A one-dimensional cluster A₂BC with contact forces

The real line holds two bosons A of mass 4, one particle B of mass 1 and one particle C of mass 1. H = Σpᵢ²/2mᵢ + Σgᵢⱼδ(xᵢ − xⱼ) over six pairs (ħ = 1), where g(AA) = −1, g(AB) = −2, g(AC) = −3 and g(BC) = 0. Is A₂BC stable, and where is the bottom E of its spectrum?

Decimal bounds, including those on the margin of stability, are rounded outwards (lower ones down, upper ones up). Percentages come from the printed bounds.

A pair of reduced mass μ has the cusp exp(−κ|x|), with κ = −μg: κ(AA) = 1 × 2 = 2, κ(AB) = 2 × 4/5 = 8/5, κ(AC) = 3 × 4/5 = 12/5 and κ(BC) = 0 × 1/2 = 0. So A₂ is bound at −½ × 2 × 1 = −1, AB is bound at −½ × 8/5 × 2 = −8/5 and AC is bound at −½ × 12/5 × 3 = −18/5.

Hall–Post: the internal kinetic energy is the sum of the pairs' relative ones with weights (mᵢ + mⱼ)/10, and each weight divides that pair's energy. That gives E ≥ −1/(4/5) − 2 × (8/5)/(1/2) − 2 × (18/5)/(1/2) = −441/20 = −22.0500.

Barta: E is at least the least Hψ/ψ of any positive ψ. The product ψ of the six cusps cancels every δ, and decays in each gap at the rate a = Σκ of the pairs spanning it. With vᵢ = −∂ᵢ ln ψ/mᵢ, the six orderings up to reflection have
ordering | a | v | Hψ/ψ = −Σ½mv² | probability
AABC | 6, 8, 24/5 | −3/2, −1/2, 16/5, 24/5 | −9/2 − 1/2 − 128/25 − 288/25 = −541/25 | 5/47
AACB | 6, 8, 16/5 | −3/2, −1/2, 24/5, 16/5 | −9/2 − 1/2 − 288/25 − 128/25 = −541/25 | 15/94
ABAC | 6, 6, 24/5 | −3/2, 0, 3/10, 24/5 | −9/2 − 9/50 − 288/25 = −81/5 | 20/141
ABCA | 6, 6, 6 | −3/2, 0, 0, 3/2 | −9/2 − 9/2 = −9 | 16/141
ACAB | 6, 6, 16/5 | −3/2, 0, 7/10, 16/5 | −9/2 − 49/50 − 128/25 = −53/5 | 10/47
BAAC | 16/5, 6, 24/5 | −16/5, −7/10, 3/10, 24/5 | −128/25 − 49/50 − 9/50 − 288/25 = −89/5 | 25/94
The least value, in AABC and AACB, proves E ≥ −541/25 = −21.6400. The probabilities go as 1/Πa, and averaging gives E ≤ −755/47 ≤ −16.0638.

The v need not be a gradient. Squaring ∂ᵢ + mᵢvᵢ proves E ≥ −max Σ½mv² whenever the separation speeds of two neighbours, before and after their exchange, add up to at least −2g: 2 for AA, 4 for AB, 6 for AC and 0 for BC. The optimum rounds to this, with v reversed and negated in mirror images.
ordering | v | Σ½mv²
AABC | −1.37, −0.37, 2.81, 4.15 | 16.5869
AACB | −1.37, −0.37, 4.15, 2.81 | 16.5869
ABAC | −1.72, −0.17, 0.65, 4.43 | 16.5887
ABCA | −1.99, −0.15, −0.15, 2.07 | 16.5125
ACAB | −1.99, −0.26, 1.22, 3.38 | 16.643
BAAC | −3.13, −0.68, 0.32, 4.59 | 16.5621
In BAAC, for instance, BA has 2.45 + 1.55 = 4 with ABAC, AA has 2 × 1 = 2 and AC has 4.27 + 1.73 = 6 with BACA. Hence E ≥ −16.643.

For an upper bound, let the rate in a gap depend freely on the two groups that it separates: a = 6.6 for A–ABC, 3.1 for B–A₂C, 4.5 for C–A₂B, 7.5 for A₂–BC and 6.7 for AB–AC.
ordering | probability, rounded to sum to 1 | v | Σ½mv² | contacts Σga
AABC | 0.1198 | −1.65, −0.225, 3, 4.5 | 20.17 | −6.6 − 15 = −21.6
AACB | 0.1740 | −1.65, −0.225, 4.4, 3.1 | 20.03 | −6.6 − 22.5 = −29.1
ABAC | 0.1342 | −1.65, −0.1, 0.55, 4.5 | 16.18 | −13.2 − 13.4 − 13.5 = −40.1
ABCA | 0.0915 | −1.65, −0.1, 0.1, 1.65 | 10.90 | −13.2 − 19.8 = −33
ACAB | 0.1948 | −1.65, −0.1, 0.9, 3.1 | 11.88 | −19.8 − 20.1 − 6.2 = −46.1
BAAC | 0.2857 | −3.1, −0.9, 0.55, 4.5 | 17.16 | −6.2 − 6.7 − 13.5 = −26.4
The unrounded entries give E ≤ −16.2882, and sums of 3, 8 and 24 such functions, with identical particles told apart and then symmetrized, give −16.3162, −16.3754 and −16.3879 (1.4 s).

Against E ≤ −16.3879, relative gaps are 35% for Hall–Post, 32% for Barta and 1.2% for the unrounded v, whose bound is −16.5841 (20 ms). Uncertified, the optimum's multipliers (and the trial state) give probability 0.292 (0.282) to BAAC, 0.169 (0.190) to ACAB and 0.199 (0.182) to AACB, the trial state's three likeliest orderings, while ⟨δ⟩ is 3.55 (3.74) for AA, 2.42 (2.41) for AB, 3.32 (3.23) for AC and 1.70 (1.70) for BC.

The same bound on the fragments gives thresholds of at least −11.3169 for B + A₂C, at least −5.8214 for C + A₂B, at least −5.2454 for A + ABC, −26/5 for AB + AC and −1 for A₂ + BC. So A₂BC is stable, by at least 5.0710, or about 31% of |E|.